Quantum Max Cut on a graph with 7 vertices and 9 edges

On 7 qubits, hᵢⱼ = (1 − SWAPᵢⱼ)/2 projects on a singlet. Bound the top eigenvalue λ of Σ hᵢⱼ over the 9 edges 1–2, 1–6, 2–3, 2–5, 3–4, 4–5, 5–6, 5–7, 6–7.

Bounds are rounded outwards (lower ones down, upper ones up). Percentages come from the printed bounds, and the share of λ that the matching achieves is rounded down.

Any state's score bounds λ from below. A maximum cut, {1,3,5,7} | {2,4,6}, misses 5–7, and scores 8/2 as a product state. Singlets on the matching 1–6, 3–4, 5–7 leave 1/4 on the other edges, and score 3 + 6/4 = 4.5.

From above, a star of d edges has Σh ≤ (d+1)/2, so the positive parts of 2⟨h⟩ − 1 form a fractional matching. Its dual, yᵢ + yⱼ ≥ 1 with y = 1/2 on every vertex, gives λ ≤ (9 + 3.5)/2 = 6.25.

Squares of Hermitian operators are nonnegative, and expand by h² = h and {hᵢⱼ, hᵢₖ} = (hᵢⱼ + hᵢₖ − hⱼₖ)/2.
  (4 − 2h₁₂ − 3h₁₆)² = 16 − 9h₁₂ − 12h₁₆ − 3h₂₆, weight 14
  (2 − (h₁₂ + h₂₃ + h₂₅))² = 4 − 2(h₁₂ + h₂₃ + h₂₅) − 0.5(h₁₃ + h₁₅ + h₃₅), weight 84
  (3 − 2(h₂₃ + h₃₄))² = 9 − 6(h₂₃ + h₃₄) − 2h₂₄, weight 21
  (3 − 2(h₃₄ + h₄₅))² = 9 − 6(h₃₄ + h₄₅) − 2h₃₅, weight 28
  (6 − 3(h₂₅ + h₄₅) − h₅₆ − 2h₅₇)² = 36 − 18(h₂₅ + h₄₅) − 7h₅₆ − 13h₅₇ − 4.5h₂₄ − 1.5(h₂₆ + h₄₆) − 3(h₂₇ + h₄₇) − h₆₇, weight 7
  (4 − 3h₁₆ − h₅₆ − 2h₆₇)² = 16 − 10.5h₁₆ − 4.5h₅₆ − 8h₆₇ − 1.5h₁₅ − 3h₁₇ − h₅₇, weight 12
  (3 − 2(h₅₆ + h₅₇ + h₆₇))² = 9 − 6(h₅₆ + h₅₇ + h₆₇), weight 32
The weighted sum is ≥ 0, with constant 14×16 + 84×4 + 21×9 + 28×9 + 7×36 + 12×16 + 32×9 = 1733. Dropping non-edges, each coefficient of −h should reach 294:
  1–2: 14×9 + 84×2 = 294
  1–6: 14×12 + 12×10.5 = 294
  2–3: 84×2 + 21×6 = 294
  2–5: 84×2 + 7×18 = 294
  3–4: 21×6 + 28×6 = 294
  4–5: 28×6 + 7×18 = 294
  5–6: 7×7 + 12×4.5 + 32×6 = 295
  5–7: 7×13 + 12×1 + 32×6 = 295
  6–7: 7×1 + 12×8 + 32×6 = 295
So λ ≤ 1733/294 < 5.8946.

Diagonalization certifies 5.51097 ≤ λ ≤ 5.51098. Measured from the lower end, the stars are 13% off and these squares 7.0%. At level k of a hierarchy, a semidefinite program finds the best sum of squares of degree-k polynomials in Paulis or swaps:
  Pauli level 1 (21 moments): λ ≤ 7.7721, 41% off
  swap level 1 (126 moments): λ ≤ 5.5855, 1.4% off
  Pauli level 2 (126 moments): λ ≤ 5.5251, 0.26% off
  swap level 2 (231 moments, 2 s): λ ≤ 5.51098, <0.001% off

Uncertified ⟨h⟩ at swap level 1 (in brackets, the top eigenstate): 0.59 (0.56) on 1–2, 0.79 (0.80) on 1–6, 0.69 (0.69) on 2–3, 0.66 (0.68) on 2–5, 0.77 (0.77) on 3–4, 0.70 (0.68) on 4–5, 0.48 (0.52) on 5–6, 0.38 (0.33) on 5–7, 0.53 (0.48) on 6–7. The relaxation puts 7.582 on the 21 pairs within {1…7}, where a total spin ≥ 1/2 allows (7 − 1)(7 + 3)/8 = 7.5. That constraint alone gives 5.5712, closing 19% of the gap.

Total spin 7/2 scores 0. For each lower total spin S, the top eigenvalue, and its bound from swap level 1 with ⟨hS²⟩ = S(S+1)⟨h⟩ imposed:
  S = 5/2, irrep [6,1], dimension 7 − 1 = 6: 2.783; bound 2.784
  S = 3/2, irrep [5,2], dimension 21 − 7 = 14: 4.487; bound 4.551
  S = 1/2, irrep [4,3], dimension 35 − 21 = 14: 5.511; bound 5.554
Only S = 1/2 has a bound reaching λ.

By the printed squares alone, the matching achieves 4.5/5.8946 ≥ 76.3% of λ. With an integral matching the star formula would read (9 + 3)/2 = 6, and the squares prove that too.